Handy–Bessis bounds for the well 0.5x⁸ + x²

A particle on the whole line has H = p² + V, with V = 0.5x⁸ + x² and ħ = 2m = 1. Bound the lowest level, E₀.

Bounds, including derived ones, are rounded outwards (lower ones down, upper ones up). Widths come from the printed numbers, and keep two significant digits.

The lowest state has no node, so μₜ = ∫xᵗψ dx are the moments of a positive measure. For a test function h, (H − E)h = R with
  R = −h″ + (0.5x⁸ + x² − E)h.
At E = E₀, ∫Rψ dx = 0. Taking h = xᵗ for even t gives
  0.5μₜ₊₈ + μₜ₊₂ − Eμₜ − t(t − 1)μₜ₋₂ = 0
With μ₀ = 1, in terms of E, μ₂, μ₄ and μ₆,
  μ₈ = 2E − 2μ₂
  μ₁₀ = 4 + 2Eμ₂ − 2μ₄
  μ₁₂ = 24μ₂ + 2Eμ₄ − 2μ₆
  μ₁₄ = −4E + 4μ₂ + 60μ₄ + 2Eμ₆
  μ₁₆ = −8 + 4E² − 8Eμ₂ + 4μ₄ + 112μ₆

Their Hankel matrix must be positive. For instance,
  μ₄μ₈ − μ₆² = 2Eμ₄ − 2μ₂μ₄ − μ₆² ≥ 0
  μ₆μ₁₀ − μ₈² = −4E² + 8Eμ₂ + 4μ₆ − 4μ₂² + 2Eμ₂μ₆ − 2μ₄μ₆ ≥ 0
Where that fails, some h has R > 0, which the integral above forbids at E₀. At E = 1.26,
  h = x⁴ − 5.7x² + 9
  h″ = 12x² − 11.4
  R = 0.5x¹² − 2.85x¹⁰ + 4.5x⁸ + x⁶ − 6.96x⁴ + 4.182x² + 0.06
R is positive, with minimum 0.060 at x = 0. As h > 0 too, the local energy E + R/h exceeds E, and E₀ > 1.26 (Barta).
At E = 1.47,
  h = x⁶ − 14x⁴ + 64x² − 89
  h″ = 30x⁴ − 168x² + 128
  R = 0.5x¹⁴ − 7x¹² + 32x¹⁰ − 43.5x⁸ − 15.47x⁶ + 54.58x⁴ − 15.08x² + 2.83
R is positive, with minimum 1.4 at x ≈ ±1.28. Here h changes sign at x ≈ ±1.60. Kept only where h < 0, so that hR < 0, the test function is a trial state of energy below E, so E₀ < 1.47.
The table has the best bounds found as more moments are used, each with an exactly checked h. Diagonalization guides the search for E. The interval's width is relative to the first excitation energy, E₁ − E₀ ≈ 3.47.

moments up to | largest parity block | E₀ | width | seconds
x⁸ | 3 | ≥ −0.1 | — | 0.01
x¹⁰ | 3 | ≥ −0.1 | — | 0.01
x¹² | 4 | ≥ 1.28 | — | 0.02
x¹⁴ | 4 | [1.28, 1.44] | 0.046 | 0.02
x¹⁶ | 5 | [1.31, 1.42] | 0.032 | 0.02
x²⁰ | 6 | [1.361, 1.387] | 0.0075 | 0.02
x²⁴ | 7 | [1.3628, 1.3684] | 0.0016 | 0.03
x²⁸ | 8 | [1.36759, 1.3683] | 2.0×10⁻⁴ | 0.04
x³² | 9 | [1.36763, 1.367756] | 3.6×10⁻⁵ | 0.04
x⁴⁰ | 11 | [1.3677198, 1.3677220] | 6.3×10⁻⁷ | 0.07

Any positive factor may multiply both the measure and the test function, which changes the recursion. With moments up to x¹⁴, and factors scaled to the diagonalized state's size:

factor | E₀ | width
exp(−0.4x²) | [1.28, 1.53] | 0.072
exp(−x²) | [1.17, 1.412] | 0.070
exp(−2x²) | [1.31, 1.69] | 0.11
exp(−0.2x⁴) | [1.00, 1.53] | 0.15
exp(−0.6x⁴) | [−416.2, 1.63] | 120
exp(−1.5x⁴) | ≤ 2.1 | —

None of these factors narrows the interval.

Perturbation theory about the oscillator 4x², whose lowest state is exp(−x²), multiplies that state by 1 + h₁ + h₂ + …, with
  h₁ = (837x² − 210x⁴ − 112x⁶ − 48x⁸)/3072
  h₂ = (114980040x² + 84826665x⁴ + 26421780x⁶ + 13508460x⁸ + 5543328x¹⁰ + 2596160x¹² + 560640x¹⁴ + 80640x¹⁶)/660602880
Its partial sums, of the terms as rounded, compare with the best bounds on E₀ as follows.

order | energy term | sum | (sum − nearer bound)/(E₁ − E₀)
0 and 1 | 745/512 ≈ 1.4551 | 1.4551 | 0.025
2 | ≈ −0.3481 | 1.1070 | −0.075
3 | ≈ 4.5384 | 5.6454 | 1.2
4 | ≈ −156.8353 | −151.1899 | −44

Let E* be the lowest level for odd states. With test functions x h,
  R = −h″ − 2x⁻¹h′ + (0.5x⁸ + x² − E)h
  0.5μₜ₊₈ + μₜ₊₂ − Eμₜ − t(t + 1)μₜ₋₂ = 0
  μ₈ = 2E − 2μ₂
  μ₁₀ = 12 + 2Eμ₂ − 2μ₄
  μ₁₂ = 40μ₂ + 2Eμ₄ − 2μ₆
At E = 4.6,
  h = x⁸ − 20x⁶ + 180x⁴ − 660x² + 857
  h′ = 8x⁷ − 120x⁵ + 720x³ − 1320x
  h″ = 56x⁶ − 600x⁴ + 2160x² − 1320
  R = 0.5x¹⁶ − 10x¹⁴ + 90x¹² − 329x¹⁰ + 403.9x⁸ + 200x⁶ − 648x⁴ + 293x² + 17.8
R is positive, with minimum 16 at x ≈ ±0.955. Also h > 0, so E* > 4.6.
At E = 4.96,
  h = x⁶ − 11x⁴ + 40.8x² − 50.7
  h′ = 6x⁵ − 44x³ + 81.6x
  h″ = 30x⁴ − 132x² + 81.6
  R = 0.5x¹⁴ − 5.5x¹² + 20.4x¹⁰ − 24.35x⁸ − 15.96x⁶ + 53.36x⁴ − 33.068x² + 6.672
R is positive, with minimum 0.28 at x ≈ ±1.31. Here h changes sign at x ≈ ±1.79, so E* < 4.96.
Moments up to x⁴⁰ put E* in [4.8391546, 4.839164], and E* − E₀ in [3.4714326, 3.4714442].